Fermions at fillings 1/3, 1/2 and 3/5 of the lowest Landau level, with V₅ = 1 and V₇ = 0.2

Spin-polarized fermions on the infinite plane are confined to the lowest Landau level, with ν particles per flux quantum. A pair with relative angular momentum m costs Vₘ, with V₅ = 1 and V₇ = 0.2, and all others zero. We bound e, the least energy per particle, in this projected model.

Bounds are rounded outwards: lower ones down, and upper ones (the trial states' energies) up. Gaps and percentages come from the printed numbers.

The guiding centres Rⱼ have a structure factor s = ⟨|Σⱼ exp(ik·Rⱼ)|²⟩/N ≥ 0, averaged over angles and without the mean density's peak. Write x = k² and [f] = ∫s f exp(−x/2) dx. A particle has on average aₘ = 2ν − 2(−1)ᵐ + [Lₘ] ≥ 0 partners of relative angular momentum m, with Laguerre's Lₘ(x). The statistics make aₘ = 0 for even m. Pairs of holes can't be negative in number either, so aₘ ≥ 8 − 4/ν for odd m. With U = L₅ + 0.2L₇ = 6/5 − (32/5)x + (71/10)x² − (17/6)x³ + (1/2)x⁴ − (13/300)x⁵ + (7/3600)x⁶ − (1/25200)x⁷, e = ½ΣVₘaₘ = 1.2ν + 1.2 + [U]/2. Since s ≥ 0, any W ≤ U has [W] ≤ [U]. A certificate is a W whose moment the constraints bound from below. Interval arithmetic proves each inequality for all x > 0.

Those are the pair constraints. For three-fermion operators O, ⟨O†O + OO†⟩ ≥ 0 gives matrix conditions on the same unknowns. T2 is for a pair with odd m and a hole with angular momentum j about it, up to some m + j. Its diagonal is aₘ/4 + [ψ] ≥ 1, where ψ = 2(i!/(i + l)!) xˡ Lᵢ⁽ˡ⁾(x)² exp(−x/2), i = min(m, j) and l = |m − j|. T1 is for three particles, up to some total angular momentum, and starts with 3a₁ + a₃ ≥ 16 − 16/(3ν).

ν = 1/3. No short certificate was found that gains much.

ν = 1/2. Use T2 for m = 5 and j = 1, with ψ = (1/60)x⁴(5 − x)² exp(−x/2). The optimum with pair constraints alone violates it, with a₅/4 + [ψ] = 0.210.
W = −1.46L₀ − 0.8L₂ − 0.6L₄ + 0.39L₅ − 0.35L₆ + 0.2L₇ + 1.56ψ = −2.62 + 2.75x − 1.55x²/2 − 1.5x³/6 + 3.1x⁴/24 − 2.49x⁵/120 + 1.05x⁶/720 − 0.2x⁷/5040 + 1.56ψ ≤ U

x | 0.5 | 1.2 | 2 | 4 | 7 | 10 | 16.2
U | −0.549 | −0.217 | 0.866 | −1.192 | 0.745 | 28.15 | −671
W | −1.437 | −0.220 | 0.648 | −1.977 | 0.721 | 19.35 | −672

So [W] = −6.04 + 5.24ν + 0.2a₇ + 1.56(a₅/4 + [ψ] − 1), and e ≥ 1.8 − 1.71 = 0.09.

ν = 3/5. Take W = U.

So [W] = −2.24 + (a₅ − 4/3) + 0.2(a₇ − 4/3), and e ≥ 1.92 − 1.12 = 0.8.

Upper bounds come from Hartree–Fock states. Uniform occupation gives 2νΣVₘ, and each density wave adds its direct energy less its exchange. Laughlin's 1/p state has aₘ = 0 for m < p, so its energy is at most the largest that the constraints then allow. Each crystal starts as named and is iterated towards self-consistency, which changes its pattern where marked. Three crystals that converged poorly are left out.

State | ν = 1/3 | ν = 1/2 | ν = 3/5
uniform occupation | 0.800 | 1.200 | 1.440
stripes | 0.421 (period 7.2) | 0.792 (period 8) | 1.167 (period 7.8)
triangular Wigner crystal | 1.077 (relaxed to another pattern) | 1.149 | –
triangular crystal of 2-particle bubbles | 0.703 | – | –
triangular crystal of 3-particle bubbles | 0.321 | 1.074 | 1.233 (of holes)
triangular crystal of 4-particle bubbles | 0.296 | 0.969 | 1.169 (of holes)
Laughlin fluid | 1.732 (1/3) | – | –
domains of Laughlin's 1/3 and 2/3 | – | 1.955 | 2.029

Optimized lower bounds follow, first from the pair constraints up to a given m, and last with one group of them left out.

Constraints | ν = 1/3 | ν = 1/2 | ν = 3/5 | Time
m ≤ 7 | 0 | 0 | 0.800 | 0.01 s
m ≤ 11 | 0 | 0 | 0.800 | 0.02 s
m ≤ 15 | 0 | 0 | 0.800 | 0.02 s
m ≤ 19 | 0 | 0 | 0.800 | 0.03 s
pairs and T1 to 15 | 0 | 0.421 | 0.800 | 0.1 s
pairs and T2 to 4 | 0 | 0 | 0.800 | 0.04 s
pairs and T2 to 10 | 0 | 0.563 | 0.930 | 0.4 s
pairs and T1 to 15 and T2 to 16 | 0 | 0.604 | 0.952 | 0.9 s
m ≤ 19 without aₘ ≥ 0 | −1.114 | −0.236 | 0.799 | –
m ≤ 19 without hole pairs | – | – | 0.291 | –

With gaps relative to the best trial energy:
At ν = 1/3, 0 ≤ e ≤ 0.296 (100%); these constraints give only the trivial lower bound.
At ν = 1/2, 0.604 ≤ e ≤ 0.792 (24%); T1 and T2 close 76% of the gap that pairs leave.
At ν = 3/5, 0.952 ≤ e ≤ 1.167 (18%); T1 and T2 close 41% of the gap that pairs leave.

The first amplitudes at the relaxations' optima are uncertified. They're left out for ν = 1/3 and ν = 1/2.

m | 1 | 3 | 5 | 7
ν = 3/5: aₘ with pair constraints | 2.93 | 2.51 | 1.33 | 1.33
with T1 and T2 | 2.06 | 2.66 | 1.59 | 1.57
in the best trial state | 2.64 | 2.07 | 1.94 | 1.96